Temple's bound for H₆⁵⁺ as a piece of the face-centred cubic lattice

Nuclei 1–6, each of charge 1, are fixed at (0,2,0), (1,0,1), (1,1,0), (1,2,1), (2,1,1) and (3,2,1), in units of 2/√2. An electron in ℝ³, at distances r₁, …, r₆ from them, has H = −½Δ − 1/r₁ − … − 1/r₆ in atomic units. We enclose its ground energy E from a trial function's mean ⟨H⟩ and variance σ².

Bounds are rounded outwards (lower ones down, upper ones up), and gaps come from the printed numbers. Each basis's ⟨H⟩ and Eckart's numerator are rounded up, and ρ and Eckart's denominator down.

The point group is C₁, and no two sites are equivalent. The distances, which the sums use unrounded, are
site | to 1 | to 2 | to 3 | to 4 | to 5 | to 6 | others' charge/distance, summed | ⟨H⟩ in its 1s orbital
1 | 0 | 3.46 | 2 | 2 | 3.46 | 4.47 | 1.80 | −2.24
2 | 3.46 | 0 | 2 | 2.83 | 2 | 4 | 1.89 | −2.33
3 | 2 | 2 | 0 | 2 | 2 | 3.46 | 2.29 | −2.68
4 | 2 | 2.83 | 2 | 0 | 2 | 2.83 | 2.21 | −2.62
5 | 3.46 | 2 | 2 | 2 | 0 | 2 | 2.29 | −2.68
6 | 4.47 | 4 | 3.46 | 2.83 | 2 | 0 | 1.62 | −2.08

If ρ is at most the next level, then ⟨(H−E)(H−ρ)⟩ ≥ 0, so E ≥ ⟨H⟩ − σ²/(ρ − ⟨H⟩) once ⟨H⟩ < ρ. Birman–Schwinger with N Sturmian shells on each of the 6 sites and a bounded tail certifies these floors under the first three levels:
N | lowest | second | third | time
2 | −3.79 | −3.62 | −3.59 | 30 ms
4 | −3.10 | −2.59 | −2.50 | 70 ms
6 | −3.06 | −2.50 | −2.40 | 0.3 s
8 | −3.048 | −2.481 | −2.382 | 1.9 s
So take ρ = −2.49.

As a first trial function u, add up
−e^(−0.15r₁²) + 3e^(−1.2r₁²);
−e^(−0.15r₂²) + 4e^(−1.2r₂²);
2e^(−0.15r₃²) + 10e^(−1.2r₃²);
e^(−0.15r₄²) + 8e^(−1.2r₄²);
2e^(−0.15r₅²) + 10e^(−1.2r₅²);
−e^(−0.15r₆²) + 2e^(−1.2r₆²).
With T = −½Δ and V = T − H, normalized u has ⟨T⟩ = 0.699, ⟨V⟩ = 3.598, ‖Tu‖² = 1.610, 2⟨Tu,Vu⟩ = 6.674 and ⟨V²⟩ = 14.355. So ⟨H⟩ is in [−2.899, −2.898] and σ² = ‖Hu‖² − ⟨H⟩² ≈ 1.610 − 6.674 + 14.355 − 8.404, from unrounded integrals, is at most 0.887, which gives E ≥ −2.899 − 0.887/0.408 ≥ −5.08.

Now give each site Gaussians with exponents 0.03×2.5ʲ, j = 0–31 for s, 1–10 for p, 1–6 for d and 2–4 for f; the interval integrals take 17 s. Temple uses the Ritz vector, and Lehmann's bound is Temple's maximized over the basis, which grows in j or in angular momentum, whichever gives the smaller σ². The split is the percentage of σ² within 0.1 of a site, from 0.1 to 1, and beyond 1 (uncertified).
basis | size | ⟨H⟩ | σ² ≤ | split | Temple | Lehmann | its gap/(−E)
s, j≤3 | 24 | −2.947 | 0.591 | 32/51/17 | −4.25 | −4.17 | 40%
s, j≤6 | 42 | −2.995 | 0.373 | 63/22/15 | −3.74 | −3.66 | 22%
s, j≤10 | 66 | −2.997 | 0.155 | 35/30/35 | −3.31 | −3.28 | 9.3%
sp, j≤10 | 246 | −3.0407 | 0.0558 | 88/7/5 | −3.143 | −3.138 | 3.2%
sp, j≤15 | 276 | −3.0407 | 0.0120 | 47/30/23 | −3.063 | −3.060 | 0.63%
spd, j≤15 | 456 | −3.04174 | 0.00564 | 94/3/3 | −3.0520 | −3.0515 | 0.32%
spd, j≤20 | 486 | −3.04174 | 0.000907 | 62/20/18 | −3.0434 | −3.0432 | 0.048%
spd, j≤25 | 516 | −3.041749 | 0.000449 | 23/41/36 | −3.04257 | −3.04233 | 0.019%
spdf, j≤25 | 642 | −3.041776 | 9.97×10⁻⁵ | 63/21/16 | −3.04196 | −3.04193 | 0.0051%
spdf, j≤31 | 678 | −3.0417766 | 4.89×10⁻⁵ | 25/42/33 | −3.041866 | −3.041835 | 0.0019%
In the last row Temple's bound is 4.89×10⁻⁵/0.552 ≈ 8.9×10⁻⁵ under ⟨H⟩, and beats the Sturmian floor −3.048.

Raising the top exponent from 27940 to 2.7×10⁶ divides σ² by 6.2 and lifts Temple's bound by 0.0086, while the unrounded ⟨H⟩ moves by 8×10⁻⁹. A missing cusp costs variance in proportion to (charge × ψ)² at the site. The best ψ has |ψ| = 0.13 at {1}, |ψ| = 0.18 at {2}, |ψ| = 0.41 at {3}, |ψ| = 0.35 at {4}, |ψ| = 0.38 at {5} and |ψ| = 0.066 at {6}, which, counting every site, predicts shares of 3%, 7%, 34%, 25%, 30% and 1%; within 0.1 of the sites, the row spd, j≤15 has 4%, 7%, 34%, 24%, 30% and 1%.

Leaving out some of the 678 functions moves the two unrounded bounds as follows:
left out | ⟨H⟩ rises by | Lehmann falls by
j>10 | 6.5×10⁻⁶ | 0.087
exponents up to 0.075 | 1.4×10⁻⁷ | 1.6×10⁻⁶
p | 0.0011 | 0.017
d | 0.00061 | 0.0055
f | 2.7×10⁻⁵ | 0.00040
those on {1} | 0.0016 | 0.0028
those on {2} | 0.0026 | 0.012
those on {3} | 0.013 | 0.041
those on {4} | 0.0095 | 0.030
those on {5} | 0.011 | 0.015
those on {6} | 0.00040 | 0.0017

The second level's floor from N = 2, −3.62, is under E itself and can't serve as ρ. With ρ = −2.59 from N = 4, Temple's last gap would be 0.00011 in place of 8.9×10⁻⁵. Lehmann's method with two levels under ρ = −2.39 gives E ≥ −3.041826. Its floor for the second level, with the second Ritz value, puts that level in [−2.47065, −2.47026], which is [0.57112, 0.57157] above E. By Eckart's inequality, at most (⟨H⟩ − E)/(ρ − E) ≤ 5.0×10⁻⁵/0.551 ≤ 9.1×10⁻⁵ of the last Ritz vector's squared norm lies outside the true state. Altogether −3.041826 ≤ E ≤ −3.0417766.